Squares of differential operators for a quartic dispersion

(a) On the line, with p = −i d/dx, let H = p⁴ − p² + x⁴ + x². Enclose E₀, the infimum of ⟨H⟩.
(b) As in (a), with H = p⁴ − p² + 3x⁴ + x².
(c) As in (a), with H = p⁴ − p² + 4x⁴ + x².

Bounds are rounded outwards (lower ones down, upper ones up). Gaps and percentages come from the rounded numbers as printed.

(a) H is real, so take ψ real. Products are reduced by parts: ∫fψψ′ = −½∫f′ψ², ∫fψ′ψ″ = −½∫f′ψ′² and ∫fψψ″ = ∫(½f″ψ² − fψ′²).

The squares
  ‖ψ″ + (7/8)ψ‖² = ⟨p⁴ − (7/4)p² + 49/64⟩
  ‖x²ψ − (3/8)ψ‖² = ⟨x⁴ − (3/4)x² + 9/64⟩
  (3/4)‖ψ′ + (3/2)xψ‖² = ⟨(3/4)p² + (27/16)x² − 9/8⟩
  (1/16)‖xψ‖² = ⟨(1/16)x²⟩
add up to ⟨H − 7/32⟩, so E₀ ≥ 7/32 > 0.218.

Mixing xψ′ into the squares does better:
  ‖ψ″ + x²ψ + (141/100)xψ′ + (23/25)ψ‖² = ⟨p⁴ − (119/10000)px²p − (13/4)p² + x⁴ − (239/100)x² + 3873/2500⟩
  (119/10000)‖xψ′ + (4/17)ψ‖² = ⟨(119/10000)px²p − 91/42500⟩
  (9/4)‖ψ′ + (92/75)xψ‖² = ⟨(9/4)p² + (2116/625)x² − 69/25⟩
  (11/2500)‖xψ‖² = ⟨(11/2500)x²⟩
These add up to ⟨H − 1031/850⟩, so E₀ ≥ 1031/850 > 1.212.

The state e^(−2x²/3) has ⟨p⁴⟩ = 4/3, ⟨p²⟩ = 2/3, ⟨x⁴⟩ = 27/64 and ⟨x²⟩ = 3/8, so E₀ ≤ 4/3 − 2/3 + 27/64 + 3/8 = 281/192 < 1.464.

The state (1 − x²/6)e^(−5x²/12) has ⟨p⁴⟩ = 4475/3984, ⟨p²⟩ = 635/996, ⟨x⁴⟩ = 189/415 and ⟨x²⟩ = 33/83, so E₀ ≤ 4475/3984 − 635/996 + 189/415 + 33/83 = 8889/6640 < 1.339.

So 1.212 ≤ E₀ ≤ 1.339, a gap of 8.2% of the height above the least value of H's Weyl symbol (1.55). Numerically (uncertified) E₀ ≈ 1.3013. On the same scale the lower bounds 0.218 and 1.212 miss it by 70% and 5.8%, and the upper bounds 1.464 and 1.339 by 10% and 2.4%.

(b) The squares
  ‖ψ″ + ψ‖² = ⟨p⁴ − 2p² + 1⟩
  3‖x²ψ − (4/15)ψ‖² = ⟨3x⁴ − (8/5)x² + 16/75⟩
  ‖ψ′ + (8/5)xψ‖² = ⟨p² + (64/25)x² − 8/5⟩
  (1/25)‖xψ‖² = ⟨(1/25)x²⟩
add up to ⟨H − 29/75⟩, so E₀ ≥ 29/75 > 0.386.

Mixing xψ′ into the squares does better:
  ‖ψ″ + (43/25)x²ψ + (46/25)xψ′ + (28/25)ψ‖² = ⟨p⁴ − (34/625)px²p − (102/25)p² + (1849/625)x⁴ − (3526/625)x² + 1646/625⟩
  (26/625)‖x²ψ + (11/13)xψ′ − (2/13)ψ‖² = ⟨(242/8125)px²p + (26/625)x⁴ − (74/625)x² + 4/625⟩
  (8/325)‖xψ′ + ψ‖² = ⟨(8/325)px²p⟩
  (77/25)‖ψ′ + (114/77)xψ‖² = ⟨(77/25)p² + (12996/1925)x² − 114/25⟩
  (17/1925)‖xψ‖² = ⟨(17/1925)x²⟩
These add up to ⟨H − 48/25⟩, so E₀ ≥ 48/25 = 1.92.

The state e^(−3x²/4) has ⟨p⁴⟩ = 27/16, ⟨p²⟩ = 3/4, ⟨x⁴⟩ = 1/3 and ⟨x²⟩ = 1/3, so E₀ ≤ 27/16 − 3/4 + 1 + 1/3 = 109/48 < 2.271.

The state (1 − x²/6)e^(−x²/2) has ⟨p⁴⟩ = 235/164, ⟨p²⟩ = 175/246, ⟨x⁴⟩ = 59/164 and ⟨x²⟩ = 29/82, so E₀ ≤ 235/164 − 175/246 + 177/164 + 29/82 = 265/123 < 2.155.

So 1.920 ≤ E₀ ≤ 2.155, a gap of 10% of the height above the least value of H's Weyl symbol (2.33). Numerically (uncertified) E₀ ≈ 2.0757. On the same scale the lower bounds 0.386 and 1.920 miss it by 73% and 6.7%, and the upper bounds 2.271 and 2.155 by 8.4% and 3.4%.

(c) The squares
  ‖ψ″ + ψ‖² = ⟨p⁴ − 2p² + 1⟩
  4‖x²ψ − (3/8)ψ‖² = ⟨4x⁴ − 3x² + 9/16⟩
  ‖ψ′ + 2xψ‖² = ⟨p² + 4x² − 2⟩
add up to ⟨H − 7/16⟩, so E₀ ≥ 7/16 > 0.437.

Mixing xψ′ into the squares does better:
  ‖ψ″ + 2x²ψ + 2xψ′ + (5/4)ψ‖² = ⟨p⁴ − (9/2)p² + 4x⁴ − 7x² + 49/16⟩
  (7/2)‖ψ′ + (3/2)xψ‖² = ⟨(7/2)p² + (63/8)x² − 21/4⟩
  (1/8)‖xψ‖² = ⟨(1/8)x²⟩
These add up to ⟨H − 35/16⟩, so E₀ ≥ 35/16 > 2.187.

The state e^(−3x²/4) has ⟨p⁴⟩ = 27/16, ⟨p²⟩ = 3/4, ⟨x⁴⟩ = 1/3 and ⟨x²⟩ = 1/3, so E₀ ≤ 27/16 − 3/4 + 4/3 + 1/3 = 125/48 < 2.605.

The state (1 − x²/5)e^(−x²/2) has ⟨p⁴⟩ = 537/332, ⟨p²⟩ = 127/166, ⟨x⁴⟩ = 105/332 and ⟨x²⟩ = 55/166, so E₀ ≤ 537/332 − 127/166 + 105/83 + 55/166 = 813/332 < 2.449.

So 2.187 ≤ E₀ ≤ 2.449, a gap of 10% of the height above the least value of H's Weyl symbol (2.63). Numerically (uncertified) E₀ ≈ 2.3791. On the same scale the lower bounds 0.437 and 2.187 miss it by 74% and 7.3%, and the upper bounds 2.605 and 2.449 by 8.6% and 2.7%.